Free energy of the Ising ferromagnet on the bilayer trellis lattice

The infinite bilayer trellis lattice has sites A, B, C and D in each cell (x,y). The bonds are A–A(1,0), A–B, A–C, A–C(−1,0), A–C(0,−1), B–B(1,0), B–D, B–D(−1,0), B–D(0,−1), C–C(1,0), C–D, D–D(1,0) and their translates, where a bare letter means cell 0. Each site has a spin + or −, and δᵢⱼ is 1 for equal spins and 0 otherwise. The Boltzmann weight has a factor (3/2)^δᵢⱼ for each bond. Up to a shift of the energy's zero, that is H = −ΣJσᵢσⱼ with βJ = 0.203. Z sums these weights on a box of N sites with free boundaries. Bound p = lim (ln Z)/N, which is −βf per site.

Bounds are rounded outwards (lower ones down, upper ones up). Gaps and percentages come from the printed numbers.

Give the states +, − independent probabilities (1/6, 5/6) on every site. By Gibbs–Bogoliubov, p is at least any state's entropy plus its mean log weight, here 0.45056 + (13/6) ln(3/2), so p ≥ 1.3290.

Order the sites by y, then x, then letter, and write the weight as a product of one factor W per site, which depends on that site and on a few earlier ones, its shield. Summing over the last site turns its W into a number R(shield), and so on backwards, so each site multiplies Z by between min R and max R. Moving a positive factor from some sites in one W to their translates in another leaves p unchanged, and can make R more even. Each site is numbered 0, and its shield 1, 2, … is the first k of its list, but always includes those before the semicolon, with which it interacts.
A: C(−1,0), A(−1,0), C(0,−1); D(−1,0), C(1,−1), B(−1,0), D(0,−1), D(1,−1), C(2,−1), D(2,−1)
B: A, D(−1,0), B(−1,0), D(0,−1); D(1,−1), D(2,−1), C(−1,0), C(1,−1), C(2,−1), D(3,−1)
C: A, C(−1,0); B, C(1,−1), D(−1,0), C(2,−1), D(1,−1), D(2,−1), C(3,−1), D(3,−1)
D: C, B, D(−1,0); D(1,−1), D(2,−1), A, C(1,−1), C(2,−1), D(3,−1), C(−1,0)
Shield states are listed up to reversing all spins.

With nothing moved, only the sites that interact with site 0 matter.
A: W = (3/2)^(δ₀₁ + δ₀₂ + δ₀₃), so R(+++) = 27/8 + 1 = 35/8, R(++−) = R(+−+) = R(+−−) = 9/4 + 3/2 = 15/4.
B: W = (3/2)^(δ₀₁ + δ₀₂ + δ₀₃ + δ₀₄), so R(++++) = 81/16 + 1 = 97/16, R(++−−) = R(+−+−) = R(+−−+) = 2×9/4 = 9/2, and otherwise R = 39/8.
C: W = (3/2)^(δ₀₁ + δ₀₂), so R(++) = 9/4 + 1 = 13/4, R(+−) = 2×3/2 = 3.
D: W = (3/2)^(δ₀₁ + δ₀₂ + δ₀₃), so R(+++) = 27/8 + 1 = 35/8, R(++−) = R(+−+) = R(+−−) = 9/4 + 3/2 = 15/4.
Hence 15/4 × 9/2 × 3 × 15/4 ≤ e^(4p) ≤ 35/8 × 97/16 × 13/4 × 35/8, and 1.311 ≤ p ≤ 1.484.

At k = 4, move factors from 1,2 of A to 0,1 of C; 1,3 of A to 0,4 of C; 1,2 of B to 0,4 of A; 2,3 of B to 0,2 of D; 2,4 of B to 0,4 of D; 1,2 of C to 0,1 of A; 2,3 of D to 0,2 of B and 1,2 of D to 0,3 of C.
A: W = (3/2)^(δ₀₁ + δ₀₂ + δ₀₃) · (9/10)^(δ₁₂ + δ₁₃) · (11/10)^δ₀₄ · (15/14)^δ₀₁, so R(++++) = 3.222 + 0.810 = 4.032, R(+++−) = 2.929 + 0.891 = 3.820, R(++−+) = R(+−++) = 2.387 + 1.350 = 3.737, R(++−−) = R(+−+−) = 2.170 + 1.485 = 3.655, R(+−−+) = 1.768 + 2.250 = 4.018, R(+−−−) = 1.607 + 2.475 = 4.082.
B: W = (3/2)^(δ₀₁ + δ₀₂ + δ₀₃ + δ₀₄) · (10/11)^(δ₁₂ + δ₂₃ + δ₂₄) · (9/8)^δ₀₂, so R(++++) = 4.279 + 0.751 = 5.030, R(+++−) = R(++−+) = R(+−−−) = 3.138 + 1.240 = 4.378, R(++−−) = R(+−+−) = R(+−−+) = 2.3011 + 2.0455 ≈ 4.347, R(+−++) = 3.375 + 1.688 = 5.063.
C: W = (3/2)^(δ₀₁ + δ₀₂) · (10/9)^(δ₀₁ + δ₀₄) · (14/15)^δ₁₂ · (9/8)^δ₀₃, so R(++++) = 35/12 + 14/15 = 77/20, R(+++−) = 791/216, R(++−+) = 1967/540, R(++−−) = 7/3 + 7/6 = 7/2, R(+−++) = 43/12, R(+−+−) = R(+−−−) = 85/24, R(+−−+) = 1529/432.
D: W = (3/2)^(δ₀₁ + δ₀₂ + δ₀₃) · (11/10)^(δ₀₂ + δ₀₄) · (8/9)^(δ₁₂ + δ₂₃), so R(++++) = 3.227 + 0.790 = 4.017, R(+++−) = 2.933 + 0.869 = 3.802, R(++−+) = R(+−−−) = 2.420 + 1.333 = 3.753, R(++−−) = R(+−−+) = 2.200 + 1.467 = 3.667, R(+−++) = 2.475 + 1.650 = 4.125, R(+−+−) = 2.250 + 1.815 = 4.065.
Hence, rounding outwards, 3.654 × 4.346 × 7/2 × 3.666 ≤ e^(4p) ≤ 4.083 × 5.063 × 77/20 × 4.125, and 1.329 ≤ p ≤ 1.449.

Next, arbitrary moved factors are optimized for each side separately, the lower one by a local search. The upper bound is then the Markov entropy decomposition, which replaces the entropy per site by that of a site given its shield. Gaps are relative to Δ = p − 1.3013, the gain over uniformly random states, which is 0.0775 at the midpoint of the best bounds.
k | shield states | p ≥ | p ≤ | gap/Δ | time
2 | 18 | 1.346 | 1.445 | 128% | 0.2 s
3 | 20 | 1.347 | 1.436 | 115% | 0.2 s
4 | 32 | 1.351 | 1.433 | 106% | 0.2 s
5 | 64 | 1.356 | 1.409 | 68% | 0.2 s
6 | 128 | 1.360 | 1.402 | 54% | 0.3 s
7 | 256 | 1.365 | 1.392 | 35% | 0.7 s
8 | 512 | 1.370 | 1.387 | 22% | 2 s
9 | 1,024 | 1.373 | 1.385 | 15% | 9 s
10 | 2,048 | 1.3746 | 1.3830 | 11% | 9 s

The Bethe approximation, 1.3626, lies 15% of Δ below the best lower bound. At k = 8, the upper bound is 1.484 with nothing moved, no better with one-site factors, 1.389 with pairs, no better with triples and 1.387 with four-site factors, as with all factors.

The local distribution that attains the k = 10 upper bound has, uncertified, ⟨δᵢⱼ⟩ = 0.672, against 0.722 in the product state. With the weight (3/2)^(δᵢⱼ) changed to w^(δᵢⱼ), the bounds on p are these.
w | product state ≥ | k = 8 ≥ | k = 8 ≤
8/7 | 0.893 | 0.90037 | 0.90060
5/4 | 1.027 | 1.0477 | 1.0492
4/3 | 1.124 | 1.1583 | 1.1621
3/2 | 1.329 | 1.370 | 1.387
5/3 | 1.586 | 1.600 | 1.619
2 | 2.096 | 2.0978 | 2.1011
3 | 3.297 | 3.297256 | 3.297289